A strict-correlation bound on the ground state of three electrons hopping on 8 sites of a triangular lattice

A finite lattice model has three spin-½ electrons, at most two per site. Along two unit vectors at 60°, the sites are A (2,0), B (3,0), C (1,1), D (2,1), E (0,2), F (2,2), G (0,3), H (1,3):

    A B
   C D
  E   F
   G H

The softened Coulomb pair energy 200/√(r² + 1) is rounded to w = 141, 100, 89, 71, 63 at squared distances r² = 1, 3, 4, 7, 9. A pair on one site has w = 200. An attraction −w to A (−200 on the site itself) gives the rounded site energies v = A −200, B −141, C −141, D −141, E −89, F −89, G −71, H −71. With n_i counting the particles on site i, the Hamiltonian is Ĥ = T + Σ v_i n_i + W, where W is the total repulsion and T hops with amplitude −t = −50 along the bonds AB, AC, AD, BD, CD, CE, DF, EG, FH, GH. E₀ is its lowest eigenvalue.

Bounds are rounded outwards (lower ones down, upper ones up). Gaps come from the printed numbers.

The pair energies are
    A   B   C   D   E   F   G   H
A 200 141 141 141  89  89  71  71
B     200 100 141  71 100  63  71
C         200 141 141 100 100  89
D             200 100 141  89 100
E                 200  89 141 100
F                     200 100 141
G                         200 141
H                             200

Upper bounds. Without hopping, the best configuration (list of occupied sites) is ABG, with repulsion 141 + 71 + 63 = 275 and site energy −412, so E₀ ≤ −137. A trial vector from diagonalizing 224 states of least |S_z| gives E₀ ≤ −428.96, with ⟨n⟩ = A 0.85, B 0.39, C 0.30, D 0.44, E 0.19, F 0.10, G 0.42, H 0.32 (rounding makes them total 3.01). Gaps are relative to the 291.96 that hopping gains.

Lower bounds. For any potential u, Ĥ = (T + Σ (v_i + u_i) n_i) + (W − Σ u_i n_i). The first part describes free fermions, and is at least the sum of its lowest filled levels, which are rounded down here. The second is classical, and is at least its minimum over the 112 configurations.
1. Take u = 0. The filled levels sum to −2·297.05 − 172.57 = −766.67. The classical minimum is 242, at BEH. So E₀ ≥ −524.67 (gap 33%).
2. Take u = −v, which leaves bare hopping. The filled levels sum to −2·140.00 − 78.22 = −358.22. The classical minimum is 275 − 412 = −137, at ABG. So E₀ ≥ −495.22 (gap 23%).
3. Take the mean field of the trial occupations, Σ_{j≠i} w_ij ⟨n_j⟩ + 100⟨n_i⟩, rounded and shifted: u = (45, 46, 80, 86, 31, 43, 0, 5). The filled levels sum to −2·238.42 − 148.85 = −625.69. The classical minimum is 260 − 131 = 129, at BCH. So E₀ ≥ −496.69 (gap 23%).
4. Maximize over u, which is Kohn–Sham theory with the strictly correlated functional, and round: u = (114, 73, 92, 102, 29, 39, 0, 10). The filled levels sum to −2·200.40 − 143.71 = −544.51. The classical minimum is 301 − 216 = 85, at ABE (tied with ACF, ACH, ADE, ADG, AEF and BCH). So E₀ ≥ −459.51 (gap 10%).

Before u is rounded, mixtures of the free ground states and of the classical minima share one density, A 0.71, B 0.37, C 0.34, D 0.49, E 0.23, F 0.13, G 0.43, H 0.30 (uncertified). The determinant of the filled levels is itself a trial state, with energy at most −420.4. The gap of 30.55 has two sources: the trial vector lies 5.59 above step 4's sum of levels and 24.96 above its classical minimum. Eight of the vector's likeliest configurations are
configuration | repulsion W | Σu | W − Σu above its minimum | probability
ADG | 141 + 71 + 89 = 301 | 216 | 0 | 0.091
ABG | 141 + 71 + 63 = 275 | 187 | 3 | 0.071
ADH | 141 + 71 + 100 = 312 | 226 | 1 | 0.066
AAG | 200 + 71 + 71 = 342 | 228 | 29 | 0.063
ABH | 141 + 71 + 71 = 283 | 197 | 1 | 0.052
AAH | 200 + 71 + 71 = 342 | 238 | 19 | 0.051
ACG | 141 + 71 + 100 = 312 | 206 | 21 | 0.050
ACH | 141 + 71 + 89 = 301 | 216 | 0 | 0.046

Changing the hopping, with u optimized anew and each gap relative to that hopping's gain:
t | E₀ ≥, with u = 0 | E₀ ≥, best u | E₀ ≤ | gap
3 | −303.9 | −146.78 | −142.11 | 91%
8 | −315.0 | −173.61 | −163.14 | 40%
30 | −403.2 | −319.23 | −294.69 | 16%
50 | −524.7 | −459.51 | −428.96 | 10%
80 | −728.7 | −672.36 | −637.28 | 7.0%
300 | −2294.1 | −2242.02 | −2203.03 | 1.9%